Certified correlations of the spin-(3/2, 1, 1) Heisenberg distorted diamond chain

Each cell n ∈ ℤ has spins aₙ, bₙ and cₙ of lengths 3/2, 1 and 1 (ħ = 1), and

H = Σₙ [aₙ·bₙ + cₙ·aₙ₊₁ + 0.75 bₙ·cₙ + 0.5 (aₙ·cₙ + bₙ·aₙ₊₁)].

Bound the mean of O = aₙ·bₙ, averaged over n, in every ground state, and then other correlations.

Bounds are rounded outwards (lower ones down, upper ones up). Widths come from the printed bounds.

The spectrum of O runs from −2.5 to 1.5. A matrix-product state of bond dimension χ = 48 has energy at most U = −4.8805 per cell. A ground state of H is a trial state for H + tΣₙO, so if that operator's energy is at least L(t), then t⟨O⟩ ≥ L(t) − U.

For t = 1, that operator is the sum of the translates of

K = 2 a₂·b₂ + c₁·a₂ + 0.41 b₁·c₁ + 0.34 b₂·c₂ + 0.5 a₂·c₂ + 0.5 b₁·a₂.

The lowest sectors of K begin at −7.111 for total spin ½, −7.248 for 3/2 and −7.250 for 5/2. So ⟨O⟩ ≥ (−7.250 + 4.8805)/1 ≥ −2.370.

For t = −0.5, take

K = 0.5 a₂·b₂ + c₁·a₂ + 0.42 b₁·c₁ + 0.33 b₂·c₂ + 0.5 a₂·c₂ + 0.5 b₁·a₂.

The lowest sectors of K begin at −3.808 for total spin ½, −4.028 for 3/2 and −4.0442 for 5/2. So ⟨O⟩ ≤ (−4.045 + 4.8805)/(−0.5) ≤ −1.671.

Averaged over translations, any state's density matrix on the consecutive sites b₁, c₁, a₂, b₂, c₂, a₃, b₃ (written b₁…b₃) has equal marginals on its first and last four spins. Minimizing the energy over all such matrices, at round values of t picked with hindsight from the optimization below, gives:

t | L(t) | ⟨O⟩
−1 | −3.403 | ≤ −1.477
−0.5 | −3.986 | ≤ −1.789
−0.2 | −4.5464 | ≤ −1.670
0.5 | −6.050 | ≥ −2.339
1 | −7.200 | ≥ −2.320
2 | −9.582 | ≥ −2.351

With t optimized for each side, and shown rounded, the interval closes as follows. Each row rests on separate certificates, which are not printed. At infinite t, H drops out, which leaves a bound on O alone, such as an end of its spectrum. Widths are fractions of the operator's spectral range.

best cluster tried of each length, by L(0) | L(0) | best t (lower, upper) | ⟨O⟩ | width | time
a₁…a₂ | −5.496 | ∞, −0.956 | −2.5 to −1.493 | 25% | 0.6 s
b₁…c₂ | −5.016 | 1.25, −0.5129 | −2.366 to −1.675 | 17% | 0.3 s
a₁…c₂ | −5.012 | 1.28, −0.547 | −2.364 to −1.688 | 17% | 0.5 s
b₁…b₃ | −4.956 | 0.86, −0.4367 | −2.318 to −1.795 | 13% | 3 s

Without any U, b₁…b₃ allows −2.5 to 1.5; with U = −3.74999 (χ = 1), −2.5 to −0.351; with U = −4.634 (χ = 2), −2.461 to −1.376; with U = −4.851 (χ = 4), −2.348 to −1.731.

The same method bounds other means. The last two columns, from the density matrix that gives L(0) and from the trial state, are uncertified.

operator | spectral range | proved on b₁…b₃ | width | at L(0) | trial state
aₙ·bₙ | 4 | −2.318 to −1.795 | 13% | −2.098 | −2.109
bₙ·cₙ | 3 | 0.398 to 0.989 | 20% | 0.870 | 0.847
aₙ·cₙ | 4 | −1.837 to −0.923 | 23% | −1.450 | −1.297
(aₙ·bₙ)² | 5.25 | 4.124 to 5.634 | 29% | 4.951 | 4.983
(bₙ·cₙ)² | 3 | 1 to 1.188 | 6.3% | 1.008 | 1.013
cₙ·bₙ₊₁ | 3 | 0.793 to 1 | 6.9% | 0.984 | 0.983
aₙ·aₙ₊₁ | 6 | 1.264 to 2.167 | 15% | 1.856 | 1.596
bₙ·bₙ₊₁ | 3 | 0.367 to 0.971 | 20% | 0.819 | 0.776
aₙ·bₙ₊₁ | 4 | −1.576 to −0.678 | 22% | −1.182 | −1.061

These averages over n have consequences. The spins aₙ and bₙ are entangled for at least some n, as −1.795 < −1.5, the limit for separable states. The term 0.75 bₙ·cₙ has a positive mean energy, at least 0.298.